Consistent marginals for the spin-(½, 1) XYZ bond-alternating chain

Each cell n ∈ ℤ has spins aₙ and bₙ of lengths ½ and 1 (ħ = 1), and

H = Σₙ [−aˣₙbˣₙ − 0.5 aʸₙbʸₙ − 2 aᶻₙbᶻₙ + 0.25 bˣₙaˣₙ₊₁ + 0.125 bʸₙaʸₙ₊₁ + 0.5 bᶻₙaᶻₙ₊₁].

Bound the ground-state energy per cell, e, by requiring a cluster's density matrix to look translation invariant.

Gaps and percentages come from the printed, rounded numbers, unless stated otherwise.

On the consecutive sites b₁, a₂, b₂, sharing each term equally among its copies gives

K = −aˣ₂bˣ₂ − (1/2) aʸ₂bʸ₂ − 2 aᶻ₂bᶻ₂ + (1/4) bˣ₁aˣ₂ + (1/8) bʸ₁aʸ₂ + (1/2) bᶻ₁aᶻ₂,

whose translates add up to H. The sectors of K begin at −1.281752 for even parity of the number of steps down from all spins up and −1.281752 for odd. So e ≥ −1.28176 (bounds are verified and rounded outwards). Averaged over translations, the true state has the same reduced density matrix (marginal) on b₁ and b₂, and minimizing ⟨K⟩ under that condition raises the bound to −1.28047. To see what matters, each row below requires one more operator to have the same mean on all its copies in the cluster. Each was picked for its gain and simplicity, from up to 13 tried at that step.

operator | copies' means in the previous optimal density matrix | e ≥ | part of the full gain so far
(bᶻₙ)² | 0.992, 0.982 | −1.28090 | 67%
(bˣₙ)² | 0.518, 0.551 | −1.28047 | 100%

The multipliers of these conditions add terms that cancel between translates. Rounded, they give the certificate

K′ = −aˣ₂bˣ₂ − 0.5 aʸ₂bʸ₂ − 2 aᶻ₂bᶻ₂ + 0.25 bˣ₁aˣ₂ + 0.125 bʸ₁aʸ₂ + 0.5 bᶻ₁aᶻ₂ + 0.14 (bᶻ₁)² − 0.14 (bᶻ₂)² − 0.02 (bˣ₁)² + 0.02 (bˣ₂)².

The sectors of K′ begin at −1.28049 for even parity and −1.28049 for odd. So e ≥ −1.28049. The last row's −1.28047 uses the multipliers before rounding, in a separate certificate.

On a₁…b₂, equal shares give −1.28266, and equal marginals on a₁b₁ and a₂b₂ give −1.27789.

operator | copies' means in the previous optimal density matrix | e ≥ | part of the full gain so far | lost if only this row is dropped (from unrounded values)
(bᶻₙ)² | 0.973, 0.988 | −1.28123 | 30% | 43%
aᶻₙbᶻₙ | 0.490, 0.482 | −1.27819 | 94% | 58%
aʸₙbʸₙ | −0.077, −0.082 | −1.27790 | 99.8% | 6%

Rounded, the multipliers of these conditions give

K″ = −0.5 aˣ₁bˣ₁ − 0.5 aˣ₂bˣ₂ − 0.15 aʸ₁bʸ₁ − 0.35 aʸ₂bʸ₂ − 0.34 aᶻ₁bᶻ₁ − 1.66 aᶻ₂bᶻ₂ + 0.25 bˣ₁aˣ₂ + 0.125 bʸ₁aʸ₂ + 0.5 bᶻ₁aᶻ₂ − 0.75 (bᶻ₁)² + 0.75 (bᶻ₂)².

The sectors of K″ begin at −1.276 for even parity and −1.277894 for odd. So e ≥ −1.27790. The full −1.27789 uses all the conditions, in a separate certificate.

Matrix-product states of bond dimension χ give e ≤ −1.274891 (χ = 2) and −1.274936 (χ = 4 to 32). The best product state found has −1.250000, so the correlation energy is about 0.024936. The table's three lower bounds impose no condition, equal means for the terms of H, and equal marginals. The gap from the third to −1.274936 is given relative to the correlation energy.

best cluster tried of each length | states | no condition | terms of H | marginals | gap | time
b₁a₂b₂ | 18 | −1.28176 | −1.28176 | −1.28047 | 22% | 0.02 s
a₁…b₂ | 36 | −1.28266 | −1.2795 | −1.27789 | 12% | 0.03 s
b₁…b₃ | 108 | −1.2783 | −1.27586 | −1.27518 | 0.98% | 0.09 s
a₁…b₃ | 216 | −1.2783 | −1.27536 | −1.274976 | 0.16% | 0.4 s
a₁…a₄ | 432 | −1.2817 | −1.27512 | −1.274956 | 0.080% | 3 s

Hence −1.274956 ≤ e ≤ −1.274936. The lower bound comes from the marginals on a₁…a₄, by a separate certificate that is not printed. On a₁…a₄, operators outside H close 89% of the gap left at −1.27512.

uncertified mean | optimum on 3 spins | on 7 | trial state
aˣₙbˣₙ | 0.088 | 0.078 | 0.078
aʸₙbʸₙ | −0.078 | −0.073 | −0.073
aᶻₙbᶻₙ | 0.486 | 0.490 | 0.490
bˣₙaˣₙ₊₁ | −0.059 | −0.034 | −0.033
bʸₙaʸₙ₊₁ | −0.047 | −0.029 | −0.029
bᶻₙaᶻₙ₊₁ | −0.478 | −0.481 | −0.481
(bᶻₙ)² | 0.984 | 0.986 | 0.986
(bˣₙ)² | 0.543 | 0.531 | 0.531

The optimum has entropy 1.00 bits on b₁a₂b₂ but 1.10 on b₁, a drop that no translation-invariant state can have. On a₁…a₄ the drop is 0.074 bits.

With coefficient g on O = bᶻₙaᶻₙ₊₁, equal marginals within a₁…b₃ and freshly optimized trial states with χ ≤ 16 give:

g | e ≥ | e ≤ | product state | gap | ⟨O⟩ at the optimum | in the trial state
0.25 | −1.156173 | −1.156081 | −1.125000 | 0.30% | −0.468 | −0.468
0.5 | −1.274976 | −1.274936 | −1.250000 | 0.16% | −0.481 | −0.481
0.75 | −1.396056 | −1.396036 | −1.375000 | 0.095% | −0.487 | −0.487
1 | −1.518337 | −1.518325 | −1.500000 | 0.065% | −0.491 | −0.491
1.5 | −1.764775 | −1.764770 | −1.750000 | 0.034% | −0.494 | −0.494